Building the Kantorovich potential of four electrons on 9 sites of a honeycomb lattice

A finite lattice model has four electrons, at most one per site. Along two unit vectors at 60°, the sites are A (3,0), B (1,1), C (2,1), D (0,2), E (2,2), F (3,2), G (0,3), H (1,3), J (3,3):

      A
   B C
  D   E F
   G H   J

The Coulomb pair energy 100/r is rounded to w = 100, 58, 50, 38, 33, 29, 28 at squared distances r² = 1, 3, 4, 7, 9, 12, 13. The mean occupations are ρ = A 0.35, B 0.95, C 0.6, D 0.6, E 0.35, F 0.25, G 0.35, H 0.3, J 0.25. A plan is a mixture of configurations (lists of occupied sites) with these means, and V is the least mean repulsion of any plan. No quantum state with these occupations has less.

The pair energies are
   B   C   D   E   F   G   H   J
A 58 100  38  58  50  33  38  33
B    100 100  58  38  58  50  29
C         58 100  58  50  58  38
D             50  33 100  58  28
E                100  58 100  58
F                     38  58 100
G                        100  33
H                             50

Given any potential u on the sites, call a configuration's repulsion minus its sum of u its net energy. If c is the lowest of the 126 net energies, averaging gives V ≥ c + Σ u_i ρ_i. Start from the Fermi–Amaldi potential, 3/4 of Σ_{j≠i} w_ij ρ_j, rounded: u = A 151, B 159, C 194, D 171, E 191, F 149, G 169, H 171, J 113. The lowest is ADFH, with c = 275 − 151 − 171 − 149 − 171 = −367, so V ≥ −367 + 665.7 = 298.7.

If every lowest configuration has at most k electrons in a set S, but ρ(S) > k, raising u on S by δ gains δ(ρ(S) − k), until a fuller configuration ties. Each step scans many sets for an S with a large gain. It lists the configurations that are lowest, then one that ties with them soonest and its present net energy.
1. S = BD has ρ = 1.55 but gets 1 from ADFH. ABDF has 2 there, at 317 − 151 − 159 − 171 − 149 = −313, so δ = 54. Now u = (151, 213, 194, 225, 191, 149, 169, 171, 113), c = −421, V ≥ 328.4.
2. S = BC has ρ = 1.55 but gets at most 1 from ABDF, ADFH, BDFH. BCDF has 2 there, at 387 − 213 − 194 − 225 − 149 = −394, so δ = 27. Now u = (151, 240, 221, 225, 191, 149, 169, 171, 113), c = −448, V ≥ 343.25.
3. S = BCEGH has ρ = 2.55 but gets at most 2 from ABDF, BCDF, BDFH. BCFG has 3 there, at 342 − 240 − 221 − 149 − 169 = −437, so δ = 11. Now u = (151, 251, 232, 225, 202, 149, 180, 182, 113), c = −470, V ≥ 349.3.
4. S = ACEH has ρ = 1.6 but gets 1 from BCDF, BCFG, BDFH. ABDE has 2 there, at 362 − 151 − 251 − 225 − 202 = −467, so δ = 3. Now u = (154, 251, 235, 225, 205, 149, 180, 185, 113), c = −473, V ≥ 351.1.
5. S = ABCEFHJ has ρ = 3.05 but gets 3 from ABDE, ABDH, BCDF, BCFG, BDFH. BCHJ has 4 there, at 325 − 251 − 235 − 185 − 113 = −459, so δ = 14. Now u = (168, 265, 249, 225, 219, 163, 180, 199, 127), c = −515, V ≥ 351.8.
6. S = DGJ has ρ = 1.2 but gets 1 from ABDE, ABDH, BCDF, BCFG, BCHJ, BDFH. BCDJ has 2 there, at 353 − 265 − 249 − 225 − 127 = −513, so δ = 2. Now u = (168, 265, 249, 227, 219, 163, 182, 199, 129), c = −517, V ≥ 352.2.
7. S = CDEGH has ρ = 2.2 but gets 2 from ABDE, ABDH, BCDF, BCDJ, BCFG, BCGJ, BCHJ, BDEJ, BDFH. BCDH has 3 there, at 424 − 265 − 249 − 227 − 199 = −516, so δ = 1. Now u = (168, 265, 250, 228, 220, 163, 183, 200, 129), c = −519, V ≥ 352.4.
8. S = ACDEFGHJ has ρ = 3.05 but gets 3 from ABDE, ABDH, BCDF, BCDH, BCDJ, BCFG, BCGJ, BCHJ, BDEJ, BDFH. CDFH has 4 there, at 323 − 250 − 228 − 163 − 200 = −518, so δ = 1. Now u = (169, 265, 251, 229, 221, 164, 184, 201, 130), c = −522, V ≥ 352.45.

The lowest configurations can now be mixed into ρ, and such a plan attains the bound:
probability | configuration | repulsion | sum of u
0.35 | ABDE | 58 + 38 + 58 + 100 + 58 + 50 = 362 | 884
0.2 | BCGJ | 100 + 58 + 29 + 50 + 38 + 33 = 308 | 830
0.15 | BCDH | 100 + 100 + 50 + 58 + 58 + 58 = 424 | 946
0.15 | BCFG | 100 + 38 + 58 + 58 + 50 + 38 = 342 | 864
0.05 | BCHJ | 100 + 50 + 29 + 58 + 38 + 50 = 325 | 847
0.05 | BDFH | 100 + 38 + 50 + 33 + 58 + 58 = 337 | 859
0.05 | CDFH | 58 + 58 + 58 + 33 + 58 + 58 = 323 | 845
Hence V = 0.35·362 + 0.2·308 + 0.15·424 + 0.15·342 + 0.05·325 + 0.05·337 + 0.05·323 = 352.45, which is 91.75 below the mean field, Σ_{i<j} w_ij ρ_i ρ_j = 444.2. Relative to that 91.75, the gap was 59% initially, 10% after step 2, 1.5% after step 4, 0.27% after step 6 and 0.054% after step 7.

Other starting points would have given:
trial potential | u, rounded | lowest | V ≥ | gap
zero | 0, 0, 0, 0, 0, 0, 0, 0, 0 | ABGJ | 244 | 118%
the Hartree potential Σ_{j≠i} w_ij ρ_j | 202, 213, 259, 228, 255, 199, 225, 227, 151 | CDFH | 298.85 | 58%
the potential of ρ less the one unit of charge nearest the site (its own first) | 139, 208, 219, 188, 190, 130, 160, 157, 98 | BCGJ | 340.05 | 14%